Is there a gap in a chain that penalizes one entangled pair state?

Each site of an infinite chain has the states |0⟩, |1⟩, |2⟩, and H = Σhᵢ, where hᵢ acts on 2 consecutive sites as P₁ + P₂, with orthogonal projectors on
P₁: |00⟩ − 2|11⟩ + 2|22⟩
P₂: the span of |10⟩, |21⟩
Bound Δ, the infimum of the positive spectrum over all finite defects and domain walls between zero-energy states.

All bounds are rounded outwards (lower ones down, upper ones up).

Up to period 3, the repeating patterns on which no term acts are 02 and 012.

On 3 sites, h₁+h₂ splits the strings on which it acts into connected classes:
000 011 022 110 220: [[2,−2,2,−2,2], [−2,4,−4,0,0], [2,−4,4,0,0], [−2,0,0,13,−4], [2,0,0,−4,4]]/9, characteristic polynomial x²(x − 1)(81x² − 162x + 44), eigenvalues 0 (×2), (9 − √37)/9, 1, (9 + √37)/9
001 100 111 122 221: [[1,0,−2,0,2], [0,10,−2,2,0], [−2,−2,8,−4,−4], [0,2,−4,4,0], [2,0,−4,0,13]]/9, characteristic polynomial x(9x² − 13x + 2)(9x² − 23x + 12), eigenvalues 0, (13 − √97)/18, (23 − √97)/18, (13 + √97)/18, (23 + √97)/18
002 112 200 211 222: [[1,−2,0,0,2], [−2,4,0,0,−4], [0,0,1,−2,2], [0,0,−2,13,−4], [2,−4,2,−4,8]]/9, characteristic polynomial x²(x − 1)(81x² − 162x + 29), eigenvalues 0 (×2), (9 − 2√13)/9, 1, (9 + 2√13)/9
010 (and 5 more with this spectrum): 1
210: 2

Lower bounds. Let εₘ be the least nonzero level of m consecutive terms with open ends. Terms more than 1 apart commute, so their products are ≥ 0, and ‖h‖ ≤ 1. Squaring the block and adding its translates, as Knabe did, then gives Δ ≥ (mεₘ − 1)/(m − 1), which no length below makes positive. A semidefinite program also looks for a γ for which H² − γH splits into positive m-term pieces and positive distant products, so Δ ≥ γ.
m | largest matrix | εₘ ≥ | in the class of | unknowns in the program | γ | seconds
2 | 5 | 0.1750 | 001 | 3 | fails (≈ −0.62) | 0.03
3 | 15 | 0.0192 | 0000 | 29 | fails (≈ −0.21) | 0.06
4 | 29 | 0.00743 | 00002 | 245 | fails (≈ −0.058) | 0.2
5 | 87 | 0.00635 | 000002 | – | not run | 0.1
6 | 181 | 0.00246 | 0000201 | – | not run | 0.3

Upper bounds. H maps a finite defect in such patterns only to other shapes and positions of it, and any positive level among these is at least Δ (z is the Bloch phase per step, tried at ±1). A search of dozens of defects for low levels gave these examples:
- …0202 2 2020…, …2020 0 0202…, …2020 11 2020… and …0202 11 0202… form a closed class, which travels in steps of 2. On it 9H = [[8,2+2z⁻¹,−4,−4], [2+2z,2,−2,−2z], [−4,−2,4,0], [−4,−2z⁻¹,0,22]]. At z = 1 there is 1 zero mode, and the next level is at most 0.1538, a root of 81x³ − 324x² + 308x − 40.
- …012012 2 201201…, …201201 1 120120…, …120120 0 012012…, …201201 00 201201…, …012012 11 012012… and …120120 22 120120… form a closed class, which travels in steps of 3. On it 9H = [[8,−4,2,2,−4,0], [−4,8,−2z,−2,0,−4], [2,−2z⁻¹,2,0,−2,2z⁻¹], [2,−2,0,10,0,0], [−4,0,−2,0,22,0], [0,−4,2z,0,0,13]]. Its rank is 5 at z = −1, with null vector (1, 1, −2, 0, 0, 0), but 6 at z = 1. So a band rises continuously from zero, as about 0.18 times the squared change in wave number.

Hence Δ = 0, and no block of any length could give a positive bound.